Casimir bounds for spins 1/2 on a three-bladed propeller of triangles

All 7 sites have spin s = 1/2. H = Σ J Sᵢ·Sⱼ over 9 bonds:
J = 2 on 2–3, 4–5, 6–7
J = 1 on 1–2, 1–3, 1–4, 1–5, 1–6, 1–7
Bound E₀, the lowest of its 128 energies, by splitting H into solvable pieces.

Bounds are rounded outwards (lower ones down, upper ones up). Gaps come from the printed bounds.

If H is a sum of pieces, E₀ is at least the sum of their lowest eigenvalues. S(A) sums the spins on the sites A, so S(A)² = Σ s(s+1) + 2Σ Sᵢ·Sⱼ. Two such spins of sizes a and b, coupled to c (written a ⊗ b → c), have S(A)·S(B) = [c(c+1) − a(a+1) − b(b+1)]/2. Images are under the 48 symmetries generated by (6 7), (4 5), (4 6)(5 7), (2 3) and (2 4)(3 5).

Minimizing each bond, E₀ ≥ −6×(1/2)×(1/2 + 1) − 3×2×(1/2)×(1/2 + 1) = −9. That would need S₁·S(2…7) = −6×0.75 = −4.5, below its minimum −2.

A star is a site with some of its neighbours. A linear program shares the couplings among stars:
  S₂·S(1,3) ≥ −(1/2)×(1 + 1) = −1; likewise S₃·S(1,2), S₄·S(1,5), S₅·S(1,4), S₆·S(1,7) and S₇·S(1,6)
Pairs in several pieces get their full J: 2×1 = 2 on 2–3 (and pairs equivalent by symmetry). So E₀ ≥ −6×1 = −6. No weights do better: ⟨Sᵢ·Sⱼ⟩ = −1/3 on 1–2, 1–3, 1–4, 1–5, 1–6, 1–7; −2/3 on 2–3, 4–5, 6–7 obeys all such inequalities at this energy. But it makes S(1,2,3)² = 2.25 + 2×(−2×1/3 − 2/3) = −5/12, below its minimum 0.75.

Adding triangles:
  0.5 S(1,2,3)² ≥ 0.5×(1/2)×(3/2) = 0.375; likewise S(1,4,5)² and S(1,6,7)²
  S₂·S₃ ≥ −(1/2)×(1/2 + 1) = −0.75; likewise S₄·S₅ and S₆·S₇
Pairs in several pieces get their full J: 2×1 = 2 on 2–3 (and pairs equivalent by symmetry). Subtract the squares' s(s+1) terms, 4.5×0.75 = 3.375. So E₀ ≥ 3×0.375 − 3×0.75 − 3.375 = −4.5.

Any state's mean energy bounds E₀ from above. A collinear state with 2, 4, 6 down frustrates 1–3, 1–5, 1–7 and gives −3×0.5 − 3×0.25 + 3×0.25 = −1.5. In a coupled state Sᵢ acts as gᵢS(A) (projection theorem), with g = 1 at first. Joining A to B adds the energy K times the product S(A)·S(B), where K = Σ J gᵢgⱼ over the bonds between them:
  S₄ with S₅, 1/2 ⊗ 1/2 → 0: product (0 − 0.75 − 0.75)/2 = −0.75, K = 2, energy −1.5.
  S₂ with S₃, 1/2 ⊗ 1/2 → 0: product (0 − 0.75 − 0.75)/2 = −0.75, K = 2, energy −1.5.
  S₆ with S₇, 1/2 ⊗ 1/2 → 0: product (0 − 0.75 − 0.75)/2 = −0.75, K = 2, energy −1.5.
So E₀ ≤ −3×1.5 = −4.5, with S = 1/2 carried by S₁.

method | certified E₀ | relative gap to −4.5000
9 bonds | ≥ −9.0000 | 100%
+ 63 stars | ≥ −6.0000 | 33%
+ 3 triangles | ≥ −4.5000 | 0
SDP, ⟨O†O⟩ ≥ 0 for O linear in the spins (3 moments, <0.1 s) | ≥ −5.0626 | 13%
SDP, O quadratic (10 moments, <0.1 s) | ≥ −4.50001 | <0.001%
collinear | ≤ −1.5000 | 67%
coupled | ≤ −4.5000 | 0

The bounds meet: E₀ = −4.5 exactly, and the coupled state minimizes every piece of the last split at once.